Positive kernels for the spin-1 chain with Heisenberg couplings (3/4)^(r − 1) and short-range Heisenberg bonds

Each site n ∈ ℤ has a spin Sₙ of length 1 (ħ = 1), and

H = Σₙ Σᵣ J(r) Sₙ·Sₙ₊ᵣ + Σₙ [−1.5 Sₙ·Sₙ₊₁],

with J(r) = (3/4)^(r − 1) for every r ≥ 1. Bound the ground-state energy per site, e, with no cut-off on the range.

Bounds are rounded outwards (lower ones down, upper ones up), and each term of a lower bound, such as the self-energy, is rounded down. Gaps and percentages come from the printed numbers.

For a block of ℓ adjacent spins with total spin T, let Q(ℓ) = T² ≥ 0. Summed over positions, it holds each pair at distance r < ℓ with weight 2(ℓ − r), and each Sₙ² with weight ℓ. Since J = 1, 3/4, 9/16, 27/64, 81/256, 243/1024, … is convex, the numbers a(ℓ) = [J(ℓ − 1) − 2J(ℓ) + J(ℓ + 1)]/2 are positive: a(4) = 9/512, a(5) = 27/2048, a(6) = 81/8192, a(7) ≈ 0.00742, …. Per site, the sum of a(ℓ)Q(ℓ) over ℓ ≥ 4 is ½G(0) Sₙ² + Σᵣ G(r) Sₙ·Sₙ₊ᵣ, where G equals J for r ≥ 3 and continues inwards along a straight line, G(2) = 45/64, G(1) = 27/32 and G(0) = 63/64. G is called a positive kernel because this operator is nonnegative.

Taking that operator out of H leaves J − G = 5/32 at r = 1 and 3/64 at r = 2, the short-range terms, and the self-energy −(63/128) Sₙ² = −63/64. Apart from that constant, this is the sum of the translates of

K = −(43/64) (S₁·S₂ + S₂·S₃) + (3/64) S₁·S₃,

and so at least K's lowest level per site. The sectors of K begin at 83/64 ≈ 1.297 for total spin 0 (1 multiplet), −0.09375 for 1 (3), −0.71875 for 2 (2) and −83/64 ≈ −1.2969 for 3 (1). So e ≥ −1.2969 − 0.9844 = −2.2813.

A matrix-product state of bond dimension 24, with blocks of over 49 spins bounded piecewise by Cauchy–Schwarz, gives e ≤ −1.375. It has ⟨Q(4)⟩ = 8.71, ⟨Q(5)⟩ = 7.46, ⟨Q(6)⟩ = 5.55, ⟨Q(7)⟩ = 4.40 and ⟨Q(12)⟩ = 7.57. Its Σ a(ℓ)⟨Q(ℓ)⟩ over 4 ≤ ℓ ≤ 49 is 0.48, which is 53% of the gap from −1.375 down to −2.2813.

Using only blocks with ℓ ≥ 6 gives G(0), …, G(4) ≈ 0.71191, 0.6328, 0.5537, 0.4746, 0.3955, so J − G ≈ 0.3672, 0.1963, 0.0879, 0.0264. Sharing each remaining term unevenly among its copies on five spins gives

K = −0.15 S₁·S₂ − 0.4164 S₂·S₃ − 0.4164 S₃·S₄ − 0.15 S₄·S₅ + 0.05 S₁·S₃ + 0.0963 S₂·S₄ + 0.05 S₃·S₅ + 0.04395 S₁·S₄ + 0.04395 S₂·S₅ + 0.0264 S₁·S₅.

The lowest sectors of K begin at −0.884 for total spin 1, −0.950 for 2, −0.953903 for 3 and −0.909 for 4. So e ≥ −0.9540 − 0.7120 (self-energy) − 0.0002 (rounding of the couplings) = −1.6662.

Below, couplings that fit in a cluster are bounded by minimizing over density matrices with equal left and right marginals. The longer ones are each set to their least value, −2 J(r), or absorbed in a kernel that equals J at those distances. It is the straight line, or an optimized one that may hold any squares of weighted sums of 25 adjacent spins. A gap is the distance to −1.375 as a fraction of |e| ≈ 1.375.

spins | ΣJ beyond the cluster | bond by bond | gap | straight line | gap | optimized | gap | its time
3 | 2.3 | −6.00001 | 336% | −2.2813 | 66% | −1.624 | 18% | 0.05 s
4 | 1.7 | −5.243 | 281% | −1.930 | 40% | −1.556 | 13% | 0.06 s
5 | 1.3 | −4.525 | 229% | −1.665 | 21% | −1.535 | 12% | 0.09 s
6 | 0.95 | −3.854 | 180% | −1.627 | 18% | −1.526 | 11% | 0.2 s
7 | 0.71 | −3.274 | 138% | −1.627 | 18% | −1.526 | 11% | 4 s

Altogether −1.526 ≤ e ≤ −1.375. The lower bound comes from the table's optimized entry for six spins, by a separate certificate that is not printed. On seven spins the optimized kernel leaves a gap of 0.151, 13 times smaller than the 1.899 from bounding far bonds one by one. The kernels there, and the uncertified means of Sₙ·Sₙ₊ᵣ, are:

r | J | straight-line G | optimized G | mean with the optimized G | in the trial state
0 | – | 0.49 | 0.54 | – | –
1 | 1.0 | 0.44 | 0.53 | 0.635 | 0.639
2 | 0.75 | 0.40 | 0.49 | −0.337 | −0.269
3 | 0.56 | 0.36 | 0.43 | −1.298 | −1.024
4 | 0.42 | 0.31 | 0.37 | −1.298 | −0.971
5 | 0.32 | 0.27 | 0.30 | −0.337 | −0.331
6 | 0.24 | 0.22 | 0.23 | 0.635 | 0.380